Whole electrons as constraints: quintet OsH⁺ as its bond stretches, (8e, 7o)

The bond length is set to r = 1.6, 3.2, 4 and 5.1 Å. At each point H is the Coulomb Hamiltonian of 8 electrons in the 7 active orbitals of a ⁵B₁ CASSCF/def2-SVP (core potential on Os) solution, with 4 inner orbitals (2 a₁, 1 b₁, 1 b₂) kept full. This finite model is defined by its integrals in double precision, and its lower bounds say nothing about the continuum.

The active orbitals are rotated to diagonalize their Löwdin population on one side of the bond, A (Os), assigned to A if that exceeds ½, and made natural within each side. At 5.1 Å, A has orbitals 1, 2, 3, 4, 5 and 6 of these (C2v labels):
1 (b₁): Os 5dπ
2 (a₁): Os 6sσ
3 (a₁): Os 5dδ
4 (a₁): Os 5dσ
5 (a₂): Os 5dδ
6 (b₂): Os 5dπ
7 (a₁): H 1sσ

E(r) is H's lowest quintet eigenvalue, in millihartree (mEh) from −90.160 hartree, and the stretching energy is E(5.1 Å) − E(1.6 Å). Do the density-matrix lower bounds share out fractions of an electron, and what does it buy to forbid that?

Energy bounds are rounded outwards (lower ones down, upper ones up). The gaps and percentages that follow come from the printed numbers, and are rounded up where marked ≤.

⟨H⟩ is linear in the one- and two-electron density matrices (the moments), so its minimum under conditions that every state obeys is a lower bound, here certified in interval arithmetic. The minimizing moments are called the optimum. With annihilators a, occupations n = a†a and their total N, ⟨B†B⟩ ≥ 0 for any linear combination B of monomials aa (D), a†a† (Q) or a†a (G). For aaa (T1) or a†aa (T2), the three-electron terms cancel in ⟨B†B + BB†⟩ ≥ 0. With S_z = S = 2, the sum rules are ⟨X(N↑ − 6)⟩ = ⟨X(N↓ − 2)⟩ = ⟨XS₊⟩ = 0 for X = 1 or a†a.

A count K, meaning a sum of occupations with integer coefficients, has integer eigenvalues, so ⟨(K − j)(K − j − 1)⟩ ≥ 0 for every whole j. This cut is linear in the moments. It says that if ⟨K⟩ has the fractional part f, then K's variance is at least f(1 − f), where G only asks for 0.

Full CI gives a numerically exact trial state Ψ, and a stretching energy of 71.898 mEh. Each lower bound below is followed by its gap to the trial energy, as a share of that. N_A counts the active electrons on A, and is listed by its mean and variance (rounded and uncertified).
r | E ≤ | N_A in Ψ | E ≥ by DQG | its N_A | E ≥ by DQG+T1+T2 | its N_A
1.6 Å | 0.401 | 6.939, 0.345 | −0.072 (0.66%) | 6.939, 0.344 | 0.400 (≤ 0.0014%) | 6.939, 0.345
3.2 Å | 69.063 | 7.013, 0.023 | 66.12 (4.1%) | 7.012, 0.023 | 69.062 (≤ 0.0014%) | 7.013, 0.023
4 Å | 71.806 | 7.002, 0.003 | 68.69 (4.3%) | 7.002, 0.003 | 71.805 (≤ 0.0014%) | 7.002, 0.003
5.1 Å | 72.299 | 7.000, 0.000 | 69.17 (4.4%) | 7.000, 0.000 | 72.298 (≤ 0.0014%) | 7.000, 0.000
At 5.1 Å neither optimum clearly breaks the cut for N_A, but other counts can still be too sharp.

At 5.1 Å, Ψ has the leading weights |2111111⟩ 1.00 (digits are occupations), and the mean occupations 2.00, 1.00, 1.00, 1.00, 1.00, 1.00, 1.00. The DQG optimum has 1.85, 1.00, 1.04, 1.03, 1.04, 1.04, 1.00. A search over coefficients 0 and ±1 now adds, at first one at a time, cuts that are violated by over 0.001 (n with no arrow counts both spins). Each line describes the optimum under the cuts above it, only the first few are shown, and a sum marked ≈ was taken before rounding. From DQG, each line's cut is the best of up to six tried.

From DQG, where E ≥ 69.17:
K = n₃ + n₅ has the mean 1.038 + 1.040 ≈ 2.078 and, from its terms' variances and covariances, the variance 0.039 + 0.041 + 2(−0.017) ≈ 0.045, below 0.078×0.922 = 0.072 (in Ψ, 2.000 and 0.000). Imposing ⟨(K − 2)(K − 3)⟩ ≥ 0 gives E ≥ 69.18, with 0.3% of the gap closed.
K = n₂ + n₄ + n₆ has the mean 3.086 and the variance 0.052, below 0.086×0.914 = 0.079 (in Ψ, 3.000 and 0.000). Imposing ⟨(K − 3)(K − 4)⟩ ≥ 0 gives E ≥ 69.19, with 0.6% of the gap closed so far.
K = n₁↓ + n₄ + n₇ has the mean 2.875 and the variance 0.087, below 0.875×0.125 = 0.109 (in Ψ, 3.000 and 0.000). Imposing ⟨(K − 2)(K − 3)⟩ ≥ 0 gives E ≥ 69.21, with 1.3% of the gap closed so far.

At 3.2 Å, the orbitals are 1 [Os 5dπ, b₁], 2 [σ on Os, a₁], 3 [Os 5dδ, a₂], 4 [Os 5dδ, a₁], 5 [Os 5dπ, b₂], 6 [σ on Os, a₁] and 7 [H 1sσ, a₁], with the first 6 on A. Ψ has the leading weights |2111111⟩ 0.976, |2211110⟩ 0.018, |2011112⟩ 0.0048, |2111102⟩ 0.00036, and the mean occupations 2.00, 1.01, 1.00, 1.00, 1.00, 1.00, 0.99. The DQG optimum has 1.84, 1.02, 1.05, 1.04, 1.05, 1.02, 0.99.

From DQG, where E ≥ 66.12:
K = n₁↑ + n₃ + n₄ + n₅ has the mean 0.995 + 1.055 + 1.036 + 1.049 ≈ 4.134 and, from its terms' variances and covariances, the variance 0.005 + 0.054 + 0.036 + 0.049 + 2(−0.002 − 0.002 − 0.001 − 0.014 − 0.008 − 0.003) ≈ 0.085, below 0.134×0.866 = 0.116 (in Ψ, 4.000 and 0.000). Imposing ⟨(K − 4)(K − 5)⟩ ≥ 0 gives E ≥ 66.16, with 1.4% of the gap closed.
K = n₃ + n₄ has the mean 2.080 and the variance 0.058, below 0.080×0.920 = 0.074 (in Ψ, 2.000 and 0.000). Imposing ⟨(K − 2)(K − 3)⟩ ≥ 0 gives E ≥ 66.17, with 1.7% of the gap closed so far.
K = n₁↓ + n₃ has the mean 1.891 and the variance 0.071, below 0.891×0.109 = 0.097 (in Ψ, 2.000 and 0.000). Imposing ⟨(K − 1)(K − 2)⟩ ≥ 0 gives E ≥ 66.19, with 2.4% of the gap closed so far.

The lower bounds after up to 26 such cuts each (at most 12 a round), with the share of each gap that the cut for N_A alone closes, and that all of them close (– if the search found none violated by over 0.001 at the start, or there was no gap):
r | DQG and cuts | N_A alone | all cuts | DQG+T1+T2 and cuts | N_A alone | all cuts
1.6 Å | −0.032 (0.60%) | – | 8.5% | 0.400 (≤ 0.0014%) | – | –
3.2 Å | 66.20 (4.0%) | – | 2.7% | 69.062 (≤ 0.0014%) | – | –
4 Å | 69.12 (3.7%) | – | 14% | 71.805 (≤ 0.0014%) | – | –
5.1 Å | 69.21 (4.3%) | – | 1.3% | 72.298 (≤ 0.0014%) | – | –

At 5.1 Å, DQG with cuts (10 s, the whole search included) is still looser than DQG+T1+T2 without (3.9 s). In this orbital space the stretching energy is at least 69.17 − 0.401 = 68.769 mEh by DQG, and at least 72.298 − 0.401 = 71.897 by DQG+T1+T2.